The order of the low levels of BeHeH⁵⁺ (line with spacings R and 2R, R = 1 bohr)

Two electrons move in the continuum around fixed nuclei: Be, H and He lie on a line in that order, with spacings R and 2R, where R = 1. In atomic units Ĥ = h₁ + h₂ + 1/r₁₂, with h = −∇²/2 − 4/r_Be − 1/r_H − 2/r_He. Energies omit the nuclear repulsion, 4/1 + 2/2 + 8/3 ≈ 7.667. The point group is C∞v, of whose rotations about the z axis only multiples of 45° are used to sort the states. Levels are numbered 1¹Σ⁺, 2¹Σ⁺, … in each sector. How much of their order can be proved?

Bounds are rounded outwards (lower ones down, upper ones up). Gaps come from the printed numbers.

The states of h below −1.55 are counted by the eigenvalues above 1 of its Birman–Schwinger kernel. Expanding that in 1518 Sturmians, with a bound on the rest, shows that eigenvalue number 19 is at most 0.955, so there are only 18: 8×σ + 4×π + δ. Gaussian orbitals |i⟩ approximate those, and 7×σ + 3×π + δ more allow for correlation. Bounds on their residuals prove h ≥ Σ eᵢ|i⟩⟨i| − 1.55(1 − P), where P projects on all 33. These are the main ones used below, with their radius about the centre of charge, their mean inverse distance from each kind of centre (which shows where they sit) and their e:

orbital | √⟨r²⟩ | ⟨1/r_Be⟩ | ⟨1/r_H⟩ | ⟨1/r_He⟩ | e
1σ | 1.07 | 3.99 | 1.03 | 0.34 | −9.682
2σ | 1.07 | 1.02 | 1.58 | 0.61 | −4.368
3σ | 1.98 | 0.48 | 0.68 | 1.85 | −3.792
1π | 1.46 | 1.06 | 0.83 | 0.35 | −3.441
4σ | 2.0 | 1.06 | 0.60 | 0.29 | −3.111
2π | 2.0 | 0.53 | 0.60 | 0.54 | −2.313
5σ | 1.8 | 0.69 | 0.75 | 0.76 | −2.222
6σ | 2.4 | 0.55 | 0.66 | 0.41 | −2.113

Without repulsion a configuration has its bare energy, the sum of its e. A state with an electron outside P is only known to lie above −9.682 − 1.55 = −11.232, a ceiling on every bound from these orbitals. Bazley's projection restores part of the repulsion: by Cauchy–Schwarz, 1/r₁₂ is at least the operator that is (Q r₁₂ Q)⁻¹ on a set Q of configurations and 0 elsewhere, so that replacement lowers every level. Here Q holds all 1089 products, and the true Ĥ in the same space gives upper bounds (30 s). Each gap is relative to the level's distance below the one-electron ion at −9.681.

level | leading configuration (uncertified) | its bare energy | lower | upper | gap
1¹Σ⁺ | (1σ)² 98% | −9.682 − 9.682 = −19.364 | −17.189 | −17.018 | 2.3%
1³Σ⁺ | 1σ 2σ 70% | −9.682 − 4.368 = −14.050 | −13.348 | −13.342 | 0.16%
2¹Σ⁺ | 1σ 2σ 55% | −9.682 − 4.368 = −14.050 | −13.312 | −13.300 | 0.33%
2³Σ⁺ | 1σ 3σ 70% | −9.682 − 3.792 = −13.474 | −12.935 | −12.926 | 0.28%
3¹Σ⁺ | 1σ 3σ 53% | −9.682 − 3.792 = −13.474 | −12.837 | −12.799 | 1.2%
1³Π | 1σ 1π 95% | −9.682 − 3.441 = −13.123 | −12.245 | −12.232 | 0.51%
1¹Π | 1σ 1π 91% | −9.682 − 3.441 = −13.123 | −12.173 | −12.146 | 1.1%
3³Σ⁺ | 1σ 4σ 96% | −9.682 − 3.111 = −12.793 | −12.000 | −11.991 | 0.39%
4¹Σ⁺ | 1σ 4σ 91% | −9.682 − 3.111 = −12.793 | −11.906 | −11.879 | 1.2%
2³Π | 1σ 2π 91% | −9.682 − 2.313 = −11.995 | −11.521 | −11.503 | 0.99%
2¹Π | 1σ 2π 87% | −9.682 − 2.313 = −11.995 | −11.503 | −11.479 | 1.3%
4³Σ⁺ | 1σ 6σ 71% | −9.682 − 2.113 = −11.795 | −11.353 | −11.329 | 1.5%
5¹Σ⁺ | 1σ 6σ 78% | −9.682 − 2.113 = −11.795 | −11.319 | −11.298 | 1.3%
5³Σ⁺ | 1σ 5σ 72% | −9.682 − 2.222 = −11.904 | −11.316 | −11.288 | 1.7%

The same calculation puts every other level at −11.285 or above, so exactly 5·1 + 2·2 + 5·3 + 2·6 = 36 states lie lower, counting each level's spin and spatial degeneracy. The proved order is 1¹Σ⁺ < 1³Σ⁺ < 2¹Σ⁺ < 2³Σ⁺ < 3¹Σ⁺ < 1³Π < 1¹Π < 3³Σ⁺ < 4¹Σ⁺ < {2³Π, 2¹Π} < 4³Σ⁺ < {5¹Σ⁺, 5³Σ⁺}, with overlapping enclosures in braces. Repulsion puts 4³Σ⁺ below 5³Σ⁺, although 1σ 6σ starts 0.109 above 1σ 5σ.

Separate Temple–Lehmann bounds with correlated Gaussians narrow 1¹Σ⁺ to [−17.0276768, −17.0276518], 1³Σ⁺ to [−13.343604, −13.342869], 2¹Σ⁺ to [−13.30238, −13.30210], 3¹Σ⁺ to [−12.80505, −12.80437] and 1³Π to [−12.235000, −12.234286].

Where one configuration makes up at least half of both a triplet and a singlet of the same symmetry, the best of these enclosures test Hund's rule. The means are those of the pure configuration in each spin:

configuration | levels | ⟨r₁₂⟩ | ⟨1/r₁₂⟩ | singlet − triplet | lower level
1σ 2σ | 1³Σ⁺, 2¹Σ⁺ | 1.44, 1.38 | 0.854, 1.03 | [0.040489, 0.041504] | triplet
1σ 3σ | 2³Σ⁺, 3¹Σ⁺ | 2.74, 2.73 | 0.445, 0.486 | [0.12095, 0.13063] | triplet
1σ 1π | 1³Π, 1¹Π | 1.26, 1.19 | 0.954, 1.11 | [0.061286, 0.089000] | triplet
1σ 4σ | 3³Σ⁺, 4¹Σ⁺ | 1.41, 1.38 | 0.845, 1.02 | [0.085, 0.121] | triplet
1σ 2π | 2³Π, 2¹Π | 2.38, 2.37 | 0.514, 0.539 | [0.000, 0.042] | undecided
1σ 6σ | 4³Σ⁺, 5¹Σ⁺ | 2.38, 2.38 | 0.509, 0.536 | [0.010, 0.055] | triplet